Ground state of 3 logarithmic charges on the interval (−1, 2) beside 3 fixed charges

3 classical unit charges move on the interval (−1, 2), with the pair energy −ln|x − x′|. Each also has the energy U(x) = −(3/2) ln|x + 1| − 3 ln|x| − (1/2) ln|x − 2|, from a charge 3/2 fixed at −1, a charge 3 fixed at 0 and a charge 1/2 fixed at 2. Find the lowest energy E₀, and how many charges lie on each side of 0.

Bounds, including the cost of any other n, are rounded outwards (lower ones down, upper ones up). Gaps come from the printed bounds.

With the order fixed, and the number n of charges left of 0, every term is convex, so the energy lies above its tangent plane and a stationary point is that sector's minimum. Following Stieltjes, let y = Π(x − x_i). The force on x_i from the other mobile charges is y″/(2y′), and must equal U′ = −(3/2)/(x + 1) − 3/x − (1/2)/(x − 2). So (x³ − x² − 2x)y″ + (10x² − 11x − 12)y′ vanishes at all 3 zeros of y, and is a multiple of y. The leading power fixes the factor as 36x + λ, with λ still free.

Moving 36xy to the left leaves a tridiagonal eigenvalue problem for λ:
1 ↦ −36x
x ↦ −26x² − 11x − 12
x² ↦ −14x³ − 24x² − 28x
x³ ↦ −39x³ − 48x²
The leading minors of λ minus this matrix, by the three-term recursion, are
λ
λ² + 11λ − 432
λ³ + 35λ² − 896λ − 10368
λ⁴ + 74λ³ − 203λ² − 52704λ − 114048

The last has 4 real roots. Each gives a y with a different n, as isolating its zeros in interval arithmetic shows, so every sector is covered. Σx and E use the unrounded zeros.
λ | Σx | zeros | n | E, at least
−65.094 | −1.864 | −0.855, −0.636, −0.373 | 3 | 12.0416
−31.793 | 0.515 | −0.805, −0.512, 1.832 | 2 | 2.1313
−2.197 | 2.629 | −0.713, 1.448, 1.894 | 1 | −3.0774
25.084 | 4.577 | 1.06, 1.596, 1.921 | 0 | −4.008281
Each sector attains its E, so −4.008281 ≤ E₀ ≤ −4.008280, with n = 0. Any other n costs at least 0.93 more. For n = 0, y ≈ x³ − 4.577x² + 6.795x − 3.251.

Cluster bounds, for comparison. Averaging over all subsets of m charges, E is 6/(m(m − 1)) times the mean energy of a subset in the weaker field tU, with t = (m − 1)/2. The same equation gives a subset's minimum. The last column is the gap per pair, relative to the unit coupling.
m | t | best positions | minimum | factor | lower bound | gap
2 | 1/2 | 1.155, 1.896 | −1.64141 | 3 | −4.925 | 31%